Levels of a sum of two powers, bounded by its classical partition function

In the continuum in three dimensions, H = −∇² + V(r) (ħ = 1, mass ½), with V(r) = r² + 4√r. Bound the lowest level E for ℓ = 0, 1, 2, 3, 6, 8 and 9, from integrals of the Boltzmann factor e^(−tV). Errors, in brackets, are relative to the kinetic energy.

Bounds are rounded outwards (lower ones down, upper ones up). Errors come from the printed numbers, unless stated otherwise.

Dividing out r^ℓ makes each of these levels a ground state in D = 3 + 2ℓ dimensions. There the classical partition function is Z = cJ/t^(D/2), with J = ∫r^(D−1) e^(−tV) dr and c = 2^(1−D)/Γ(D/2). Golden–Thompson gives e^(−tE) ≤ Z for every t (Symanzik's bound). One can instead bound the kinetic energy by the density's entropy (log-Sobolev), and then use Gibbs' variational principle. That raises the bound to E ≥ (D ln(e/2) − ln Z)/t, which is exact for an oscillator. For comparison, Hardy's inequality gives E ≥ min[V + 0.25(D − 2)²/r²]. From above, ψ = e^(−tV/2) has the energy ⟨V⟩ + 0.25t²⟨V′²⟩, where V′ = 2/√r + 2r. Integrals are enclosed in interval arithmetic, and errors are measured from the middle of a validated node count's interval.

For ℓ = 0, D = 3, c = 1/(2√π) and 6.9753 < E < 6.9754, with a kinetic energy near 2.06.
- Hardy's inequality gives the minimum of V + 0.25/r², at r ≈ 0.51, so E ≥ 4.07 (141%).
- Symanzik, at t = 0.92: J ≈ 0.01495 and ln Z ≈ −5.343, so E ≥ 5.80 (57%).
- Log-Sobolev, at t = 0.73: J ≈ 0.035146, so tE is at least about 0.9206 + 4.1417, and E ≥ 6.934 (2.0%). Numerically, Gibbs' step causes 82% of the unrounded error.
- The trial state, at t = 0.66: ⟨V⟩ ≈ 5.195 and ⟨V′²⟩ ≈ 18.627, so E ≤ 7.23 (12%).

The log-Sobolev bound in the other sectors:
ℓ | c | t | J | ln Z | lower
1 | 1/(12√π) | 0.8 | 0.024582 | −6.2052 | 9.674 (0.72%)
2 | 1/(120√π) | 0.83 | 0.0384714 | −7.96554 | 12.184 (0.36%)
3 | 1/(1680√π) | 0.86 | 0.085518 | −9.7792 | 14.582 (0.20%)
6 | 1/(17297280√π) | 0.9 | 5.76512 | −14.69639 | 21.4435 (0.059%)
8 | 1/(17643225600√π) | 0.914 | 243.719 | −17.81568 | 25.8707 (0.034%)
9 | 1/(670442572800√π) | 0.92 | 1917.40 | −19.36934 | 28.0578 (0.027%)

The other two lower bounds, the trial state's upper bound, and the true level with its uncertified kinetic energy:
ℓ | Hardy | Symanzik | trial state | E between | ⟨T⟩
1 | 7.24 (78%) | 7.97 (55%) | 9.80 (3.3%) | 9.6965 and 9.6966 | 3.14
2 | 9.88 (55%) | 9.92 (54%) | 12.258 (1.4%) | 12.1992 and 12.1993 | 4.19
3 | 12.34 (43%) | 11.76 (54%) | 14.631 (0.73%) | 14.5925 and 14.5926 | 5.24
6 | 19.29 (26%) | 16.98 (54%) | 21.466 (0.21%) | 21.44841 and 21.44842 | 8.34
8 | 23.7 (21%) | 20.3 (54%) | 25.886 (0.11%) | 25.87422 and 25.87423 | 10.4
9 | 25.9 (19%) | 21.9 (54%) | 28.0708 (0.087%) | 28.06086 and 28.06087 | 11.4

Hardy beats Symanzik for ℓ = 3, 6, 8 and 9, but never beats log-Sobolev here.